Bounding an observable with 2-RDM conditions: 4 electrons in 5 orbitals of [H₂B···H···CN]⁺ with H1 1.17 Å from B and 2.35 Å from C

The reacting complex [H₂B···H···CN]⁺, with H1 1.17 Å from B and 2.35 Å from C, in a straight line. Bond lengths in Å: C–N 1.14. We keep 4 electrons in 5 localized RHF/cc-pVDZ orbitals, and freeze the other 16. Filled in the mean field: 1 = σ(B–H1–C), 2 = π(C–N). Empty: 3 = σ*(H1–B), 4 = π*(C–N), 5 = sp(C).

H = Σ h_pq E_pq + ½ Σ (pq|rs)(E_pq E_rs − δ_qr E_ps), where E_pq = a_p†a_q + b_p†b_q, and a and b annihilate up and down electrons. Our bounds are for this finite model, defined by these rounded integrals, with h_pq = h_qp, (pq|rs) = (qp|rs) = (rs|pq) and all others zero. All energies are in millihartree.
h11 = −1797, h22 = −1799, h33 = −853, h44 = −1409, h55 = −1588, h13 = −105, h15 = −60, h24 = −45, h35 = −75
(11|11) = 537, (11|22) = 209, (11|33) = 505, (11|44) = 222, (11|55) = 348, (22|22) = 558, (22|33) = 154, (22|44) = 544, (22|55) = 421, (33|33) = 551, (33|44) = 162, (33|55) = 268, (44|44) = 559, (44|55) = 448, (55|55) = 583
(12|12) = 3, (13|13) = 106, (14|14) = 6, (15|15) = 94, (24|24) = 161, (25|25) = 15, (35|35) = 21, (45|45) = 26
(11|13) = 54, (11|15) = −92, (11|24) = 41, (11|35) = −48, (22|13) = 26, (22|15) = 78, (22|24) = −34, (22|35) = −2, (33|13) = 10, (33|15) = −112, (33|24) = 25, (33|35) = −35, (44|13) = 28, (44|15) = 86, (44|24) = −26, (44|35) = −2, (55|13) = 53, (55|15) = 100, (55|24) = 94, (55|35) = −16
(12|14) = 3, (12|25) = 4, (12|45) = 8, (13|15) = −11, (13|24) = 7, (13|35) = −41, (14|25) = 7, (14|34) = 1, (14|45) = 9, (15|24) = 32, (15|35) = 21, (24|35) = −3, (25|45) = 11, (34|45) = 1

We want two-sided bounds on A = E52², twice the amplitude for moving a pair from π(C–N) to sp(C), in the lowest singlet. Which conditions matter for it? The variational 2-RDM (two-electron reduced density matrix) lower bound, or bootstrap, is a semidefinite program. Its unknowns are the one- and two-body moments (expectation values), and it minimizes ⟨H⟩ under conditions that the true state meets. The moments that it finds, the minimizer, need not be those of any state. They can be taken real, and averaged over spin rotations and the changes of orbitals' signs that leave H unchanged. We start with the sum rules ⟨N⟩ = 4, ⟨E_pq N⟩ = 4⟨E_pq⟩ and ⟨S²⟩ = 0, and with ⟨O†O⟩ ≥ 0 for every O that removes two electrons (the P condition), adds two (Q) or moves one (G). To bound A, we minimize ⟨A⟩ or ⟨−A⟩ instead, with the ceiling ⟨H⟩ ≤ −5313.46, which is just above the energy of CI in the configurations 22000, 20020, 02002, 02200, 11011, 12001, 00022, 20002, 11110, 00220, 01012 and 02101. We build several such CI states with the help of the exact eigenvector, and pick one with a small error. At each step we try further conditions, going on to larger ones, up to a limit, if none gains much. We shortlist them by their results, and from that list keep the cheapest that narrows the range at least half as much as the best. Tables also give the gain in the energy bound.

For orbital 1, say, α1 = a1†a1, β1 = b1†b1, α1′ = 1 − α1, n1 = E11, m1 = 2 − n1, S1 is its spin, and s1 and d1 project on single and double occupation. A configuration lists the number of electrons in each orbital. We compare with a trial state, here the lowest singlet eigenvector, at −5313.517. Its main configurations, with their weights rounded down, are 22000 95.3%, 20020 3.2%, 02002 0.58%, 02200 0.34%, 11011 0.23%, 12001 0.13%. Numbers are computed in floating point unless they are called proved. Proved bounds are rounded outwards. Unproved energies and gains can be off by 1 in their last digit, as we round them so that they add up. Working uses the printed numbers, an expectation value given without working uses the unrounded moments, and a 0 may be a small number rounded.

The trial state has ⟨A⟩ = −0.0249. Adding λA to H, made Hermitian, would change its energy by λ⟨A⟩ − ½χλ² to second order, with χ = 2.34 per hartree. So actual states with a small extra energy g can shift ⟨A⟩ by about √(2χg). P, Q and G bound the energy by −5314.872, which is g = 1.412 below the ceiling, and that suggests a range of ±0.0813. Diagonalizing H + λA for all λ shows that actual singlet states within that g shift it by −0.0812 and +0.0814 at most.

Step 1. The range is −0.1290 to 0.0689, a width of 0.1979. We always look at the end that is further from the trial state's value. Here that is the lower end, the minimizer of ⟨A⟩. We show a few of the moments, rounded, in units of 10⁻⁵. We mostly pick ones that differ a lot from the trial state's, or that A or a test below depends on.
moment | meaning | trial state | minimizer
d5 | sp(C) doubly occupied | 635 | 1121
m1m2 | holes in σ(B–H1–C) times holes in π(C–N) | 403 | 2194
m2n5 | holes in π(C–N) times electrons in sp(C) | 405 | 2416
S2·S5 | spin correlation of π(C–N) and sp(C) | 59 | 105
S4·S5 | spin correlation of π*(C–N) and sp(C) | −114 | −136
E52² | a pair from π(C–N) to sp(C) | −2492 | −12901
E51E42 | electrons from σ(B–H1–C) to sp(C) and from π(C–N) to π*(C–N) | −8399 | −10256
Against the trial state, the minimizer changes the terms of H that move no electrons by +6.03. Among the others, it saves most on moving a pair from π(C–N) to sp(C) (−1.56), then two electrons from σ(B–H1–C) and π(C–N) to π*(C–N) and sp(C) (−1.25), then a pair from σ(B–H1–C) to σ*(H1–B) (−1.20).
With K = n3 + n4 + n5 electrons excited, ⟨K(K − 1)⟩/⟨K⟩ would be 1 for double excitations alone. It is 1.02 in the trial state and 1.35 in the minimizer, whose excitations come in larger bunches.

To find the numbered tests, we scan thousands of simple inequalities at the minimizer, and pick a few that it breaks, favouring short ones with a large estimated gain. For contrast, we sometimes add one that it meets.

(1) Let T = S3 + S4 + S5, the spin of σ*(H1–B), π*(C–N) and sp(C), and X = s4 − s3 − s5. If just 4 is singly occupied, X = 1 and a spin is left over, so T² ≥ ¾. Otherwise X ≤ 0. So T² ≥ ¾X.
⟨T² − ¾X⟩ = ⟨(3/2) s3 + (3/2) s5 + 2 S3·S4 + 2 S3·S5 + 2 S4·S5⟩ = (3/2)(101) + (3/2)(263) + 2(−118) + 2(40) + 2(−136) = 118, so it holds. The trial state gives 342.

(2) The spin of π(C–N) can couple to sp(C) only while that holds one electron, and S2·S5 is −¾ in a singlet and ¼ in a triplet. So S2·S5 ≤ ¼ s5.
⟨¼ s5 − S2·S5⟩ = ¼(263) − 105 ≈ −39, which is impossible. The trial state gives 34.

(3) W = 3 S1·S5 + 2 S4·S5 vanishes unless sp(C) has an unpaired electron. If only orbital 1 has one too, W ≥ −9/4, and if only 4 has, W ≥ −3/2. If both have, W is 5/4 in the quartet and −5/4 ± ½√7 in the doublets. So, rounding down, W ≥ −(21/8) s5.
⟨(21/8) s5 + 3 S1·S5 + 2 S4·S5⟩ = (21/8)(263) + 3(−206) + 2(−136) ≈ −200, which is impossible. The trial state gives 79.

Erdahl's T2 condition is ⟨O†O + OO†⟩ ≥ 0 for any sum O of products of a creator followed by two annihilators. The three-body terms cancel.
(4) This tests the amplitude for moving a pair from π(C–N) to sp(C) with the T2 operators u = b5†a1a5, v = b5†a2a4 and w = b2†a4a5, writing (u,v) for ⟨u†v + vu†⟩.
(u,u) = ⟨α1α5β5′ + α1′α5′β5⟩ = ⟨α5 − α1′α5 + α1′β5 − α5β5⟩ = 1252 − 1042 + 904 − 1121 = −7, which is already impossible
(v,v) = ⟨α2α4β5′ + α2′α4′β5⟩ = ⟨α4 − α2′α4 + α2′β5 − α4β5⟩ = 3457 − 3452 + 639 − 283 = 361
(w,w) = ⟨β2′α4α5 + β2α4′α5′⟩ = ⟨1 − β2′ − α4 − α5 + β2′α4 + β2′α5 + α4α5⟩ = 100000 − 3835 − 3457 − 1252 + 3350 + 639 + 192 = 95637
(u,v) = ⟨a1†a5†a4a2⟩ = −33
(u,w) = ⟨−a4†b5†b2a1⟩ = 1801
(v,w) = ⟨a5†b5†b2a2⟩ = −6450
For O = 13u − 12v − w, (O,O) = 169(−7) + 144(361) + 95637 − 312(−33) − 26(1801) + 24(−6450) = −44892, which is impossible. The trial state gives 46361.

T1 is like T2, but for products of three annihilators. Braces limit O to some orbitals. Three sets in braces give the orbitals for each of O's three factors. Doublet or quartet limits O to that spin. We can ask that a few orbitals have a positive reduced density matrix, with only the electron numbers and spins that the other orbitals can complete. Its higher moments are new unknowns, shared with any other condition on those orbitals. A triangle inequality says that the probabilities of an occupation pattern on three spin orbitals and of its opposite have a nonnegative sum. The Brillouin conditions are ⟨[H, E_pq]⟩ = 0, which holds in any eigenstate.
A condition's cost is its number of Lagrange multipliers: one for an equation or inequality, and r(r + 1)/2 for each spin block with r rows, which makes 1000 for P, Q and G.
To search for good orbitals for a type of condition, we estimate the gains of many choices for the end that we look at, solve with up to three of the most promising, and list the best for that end. Other candidates may just take the orbitals of a numbered test. In all we solve with 19 conditions, and list 10. From a long list like this one we also drop some at random, but never the best of all for that end.
condition | cost | energy gain | least ⟨A⟩ | greatest ⟨A⟩ | width
(4) alone | 1 | 0.007 | −0.1173 | 0.0689 | 0.1862
(3) alone | 1 | 0.018 | −0.1275 | 0.0677 | 0.1952
Brillouin conditions | 10 | 0.000 | −0.1287 | 0.0689 | 0.1976
density matrix of {2,5} | 15 | 0.012 | −0.1284 | 0.0680 | 0.1964
T1 on {2,4,5} | 37 | 0.091 | −0.1169 | 0.0607 | 0.1776
(3) for every choice of orbitals | 60 | 0.038 | −0.1275 | 0.0676 | 0.1951
density matrix of {3,4,5} | 91 | 0.074 | −0.1215 | 0.0653 | 0.1868
(4) for every choice of orbitals | 120 | 0.031 | −0.1170 | 0.0663 | 0.1833
quartet T2 on {1,4,5}†{1,4,5}{2,4,5} | 171 | 0.726 | −0.0912 | 0.0340 | 0.1252
all triangle inequalities | 240 | 0.054 | −0.1285 | 0.0676 | 0.1961
The Brillouin conditions close 0% of the energy gap, and under 1% of the range. We keep quartet T2 on {1,4,5}†{1,4,5}{2,4,5}.

Step 2. We look at the lower end, the minimizer of ⟨A⟩. The unit is now 10⁻⁴.
moment | meaning | trial state | minimizer
m1m2 | holes in σ(B–H1–C) times holes in π(C–N) | 40 | 185
m1n3 | holes in σ(B–H1–C) times electrons in σ*(H1–B) | 145 | 193
m2n3 | holes in π(C–N) times electrons in σ*(H1–B) | 6 | 128
S2·S3 | spin correlation of π(C–N) and σ*(H1–B) | 0 | −16
E52² | a pair from π(C–N) to sp(C) | −249 | −912
⟨K(K − 1)⟩/⟨K⟩ is 1.26, against 1.02 in the trial state.

(5) This tests the amplitude for moving a pair from σ(B–H1–C) to sp(C) with the T1 operators u = a1b1a3, v = b1a3a5 and w = a3a5b5.
(u,u) = ⟨α1β1α3 + α1′β1′α3′⟩ = ⟨α3 + α1′β1′ − α1′α3 − β1′α3⟩ = 50 + 101 − 48 − 48 = 55
(v,v) = ⟨β1α3α5 + β1′α3′α5′⟩ = ⟨β1′ − β1′α3 − β1′α5 + α3α5⟩ = 127 − 48 − 75 + 14 = 18
(w,w) = ⟨α3α5β5 + α3′α5′β5′⟩ = ⟨1 − α3 − α5 − β5 + α3α5 + α3β5 + α5β5⟩ = 10000 − 50 − 110 − 110 + 14 + 13 + 87 = 9844
(u,v) = ⟨−a5†a1β1′ + a5†a1α3⟩ = −(−27) + 4 = 31
(u,w) = ⟨a5†b5†b1a1⟩ = −786
(v,w) = ⟨−b5†b1 + b5†b1α3 + b5†b1α5⟩ = −232 + 4 + (−27) = −255
For O = 15u − 8v + w, (O,O) = 225(55) + 64(18) + 9844 − 240(31) + 30(−786) − 16(−255) = −3569, which is impossible. The trial state gives 227.

(6) This tests the amplitude for moving an electron from π(C–N) to π*(C–N) with the T2 operators u = b3†a2a3, v = b3†a3a4 and w = b3†a1a4.
(u,u) = ⟨α2α3β3′ + α2′α3′β3⟩ = ⟨α3 − α2′α3 + α2′β3 − α3β3⟩ = 50 − 37 + 27 − 38 = 2
(v,v) = ⟨α3β3′α4 + α3′β3α4′⟩ = ⟨β3 − α3β3 + α3α4 − β3α4⟩ = 50 − 38 + 22 − 23 = 11
(w,w) = ⟨α1β3′α4 + α1′β3α4′⟩ = ⟨α4 + α1′β3 − α1′α4 − β3α4⟩ = 344 + 48 − 27 − 23 = 342
(u,v) = ⟨−a4†a2α3 + a4†a2β3⟩ = −4 + (−7) = −11
(u,w) = ⟨a1†a4†a3a2⟩ = −38
(v,w) = ⟨−a3†a1β3 + a3†a1α4⟩ = −(−1) + (−10) = −9
For O = 9u + 5v + w, (O,O) = 81(2) + 25(11) + 342 + 90(−11) + 18(−38) + 10(−9) = −985, which is impossible. The trial state gives 172.

T2′ extends T2 by letting each of its two squares add its own single annihilators, on any of the same orbitals, to O. The stability condition is ⟨[O†, [H, O]]⟩ ≥ 0 for every combination O of the E_pq, which keeps N and S and so can't lower the energy.
We solve with 14 conditions, and list 10.
condition | cost | energy gain | least ⟨A⟩ | greatest ⟨A⟩ | width
(5) alone | 1 | 0.185 | −0.0764 | 0.0243 | 0.1007
(6) with any coefficients | 6 | 0.083 | −0.0853 | 0.0300 | 0.1153
Brillouin conditions | 10 | 0.025 | −0.0908 | 0.0333 | 0.1241
T1 on {3}{1,5}{1,5} | 11 | 0.297 | −0.0724 | 0.0181 | 0.0905
T2 on {1,2} | 39 | 0.000 | −0.0912 | 0.0340 | 0.1252
quartet T1 | 55 | 0.000 | −0.0912 | 0.0340 | 0.1252
T2′ on {3}†{3}{2,4} | 58 | 0.016 | −0.0883 | 0.0332 | 0.1215
T1 on {1,2,3,5} | 220 | 0.317 | −0.0698 | 0.0162 | 0.0860
all triangle inequalities | 240 | 0.000 | −0.0912 | 0.0340 | 0.1252
stability condition | 325 | 0.000 | −0.0912 | 0.0174 | 0.1086
We keep (5) alone.

Step 3. We look at the lower end, the minimizer of ⟨A⟩. The unit is now 10⁻⁵.
moment | meaning | trial state | minimizer
m2n3 | holes in π(C–N) times electrons in σ*(H1–B) | 65 | 657
n3n4 | electrons in σ*(H1–B) times electrons in π*(C–N) | 64 | 613
E52² | a pair from π(C–N) to sp(C) | −2492 | −7641
E12E43 | electrons from π(C–N) to σ(B–H1–C) and from σ*(H1–B) to π*(C–N) | −397 | −758
E32E43 | electrons from π(C–N) to σ*(H1–B) and from σ*(H1–B) to π*(C–N) | −15 | −92

(7) This tests the amplitude for moving two electrons from π(C–N) and σ*(H1–B) to σ(B–H1–C) and π*(C–N) with the T2 operators u = b3†a3b4, v = b3†b2a3 and w = b1†b2a3.
(u,u) = ⟨α3β3′β4 + α3′β3β4′⟩ = ⟨β3 − α3β3 + α3β4 − β3β4⟩ = 389 − 365 + 156 − 150 = 30
(v,v) = ⟨β2α3β3′ + β2′α3′β3⟩ = ⟨α3 − β2′α3 + β2′β3 − α3β3⟩ = 389 − 162 + 166 − 365 = 28
(w,w) = ⟨β1′β2α3 + β1β2′α3′⟩ = ⟨β2′ − β1′β2′ + β1′α3 − β2′α3⟩ = 3591 − 195 + 370 − 162 = 3604
(u,v) = ⟨−b4†b2α3 + b4†b2β3⟩ = −3 + 25 = 22
(u,w) = ⟨−b1†b4†b3b2⟩ = 258
(v,w) = ⟨b3†b1β2′ − b3†b1α3⟩ = −47 − (−2) = −45
For O = 13u − 9v − w, (O,O) = 169(30) + 81(28) + 3604 − 234(22) − 26(258) + 18(−45) = −1724, which is impossible. The trial state gives 1712.

We solve with 19 conditions, and list 10.
condition | cost | energy gain | least ⟨A⟩ | greatest ⟨A⟩ | width
(7) alone | 1 | 0.013 | −0.0763 | 0.0237 | 0.1000
Brillouin conditions | 10 | 0.004 | −0.0760 | 0.0241 | 0.1001
T2 on {1,3}†{3}{2,4} | 46 | 0.031 | −0.0753 | 0.0227 | 0.0980
T2 on {3,5}†{1,3}{2,4} | 172 | 0.027 | −0.0749 | 0.0231 | 0.0980
T1 on {1,2,3,5} | 220 | 0.132 | −0.0698 | 0.0162 | 0.0860
quartet T2 on {1,2,4,5} | 300 | 0.099 | −0.0706 | 0.0184 | 0.0890
doublet T1 on {2,4}{1,3,4,5}{2,3,4,5} | 465 | 0.073 | −0.0734 | 0.0202 | 0.0936
T2′ on {2,4,5} | 606 | 0.015 | −0.0753 | 0.0224 | 0.0977
all of T1 | 875 | 0.235 | −0.0617 | 0.0100 | 0.0717
T2′ on {2,4,5}†{2,4}{1,2,5} | 981 | 0.093 | −0.0725 | 0.0190 | 0.0915
We keep T1 on {1,2,3,5}.

Step 4. We look at the lower end, the minimizer of ⟨A⟩.
moment | meaning | trial state | minimizer
m2n3 | holes in π(C–N) times electrons in σ*(H1–B) | 65 | 489
n3n4 | electrons in σ*(H1–B) times electrons in π*(C–N) | 64 | 461
E52² | a pair from π(C–N) to sp(C) | −2492 | −6975
E21E54 | electrons from σ(B–H1–C) to π(C–N) and from π*(C–N) to sp(C) | −2137 | −2434
E32E43 | electrons from π(C–N) to σ*(H1–B) and from σ*(H1–B) to π*(C–N) | −15 | −86

(8) This tests the amplitude for moving two electrons from σ(B–H1–C) and π*(C–N) to π(C–N) and sp(C) with the T2 operators u = b3†a3a4, v = b4†a2a4 and w = b5†a1a4.
(u,u) = ⟨α3β3′α4 + α3′β3α4′⟩ = ⟨β3 − α3β3 + α3α4 − β3α4⟩ = 380 − 360 + 112 − 119 = 13
(v,v) = ⟨α2α4β4′ + α2′α4′β4⟩ = ⟨α4 − α2′α4 + α2′β4 − α4β4⟩ = 3419 − 3399 + 3305 − 3267 = 58
(w,w) = ⟨α1α4β5′ + α1′α4′β5⟩ = ⟨α4 − α1′α4 + α1′β5 − α4β5⟩ = 3419 − 168 + 667 − 137 = 3781
(u,v) = ⟨−a3†b4†b3a2⟩ = 19
(u,w) = ⟨−a3†b5†b3a1⟩ = 2
(v,w) = ⟨−a2†b5†b4a1⟩ = 418
For O = 9u − 9v + w, (O,O) = 81(13) + 81(58) + 3781 − 162(19) + 18(2) − 18(418) = −1034, which is impossible. The trial state gives 996.

We solve with 27 conditions, and list 10.
condition | cost | energy gain | least ⟨A⟩ | greatest ⟨A⟩ | width
(8) with any coefficients | 6 | 0.004 | −0.0694 | 0.0162 | 0.0856
Brillouin conditions | 10 | 0.009 | −0.0693 | 0.0158 | 0.0851
T1 on {2,4,5} | 37 | 0.016 | −0.0692 | 0.0158 | 0.0850
T1 on {3,4}{1,2,5}{1,2,5} | 192 | 0.005 | −0.0693 | 0.0160 | 0.0853
T2 on {3,4,5}†{4}{1,2,3} | 216 | 0.007 | −0.0690 | 0.0161 | 0.0851
T2′ on {2,4,5} | 606 | 0.024 | −0.0676 | 0.0137 | 0.0813
all of T1 | 875 | 0.103 | −0.0617 | 0.0100 | 0.0717
T2′ on {1,2,3,4,5}†{2}{1,2,3,4} | 1155 | 0.133 | −0.0631 | 0.0074 | 0.0705
T2′ on {1,2,4,5} | 2928 | 0.147 | −0.0589 | 0.0069 | 0.0658
T2′ on {1,2,3,4,5}†{2,3,4}{2,3,4,5} | 4120 | 0.200 | −0.0548 | 0.0020 | 0.0568
We keep T2′ on {1,2,3,4,5}†{2}{1,2,3,4}.

For comparison, we add whole conditions to P, Q and G in place of ours.
condition | cost | energy gap | width | width with the Brillouin conditions too
all of T1 | 875 | 0.319 | 0.0874 | 0.0873
all of T2′ | 10455 | 0.011 | 0.0355 | 0.0355

For the conditions that we kept, the Lagrange multipliers write A and −A as constants plus terms with nonnegative expectation values (sum-of-squares certificates, too long to print). Rounding them and the trial state, checking in exact arithmetic and rounding the result outwards proves −0.0632 ≤ ⟨A⟩ ≤ 0.0075.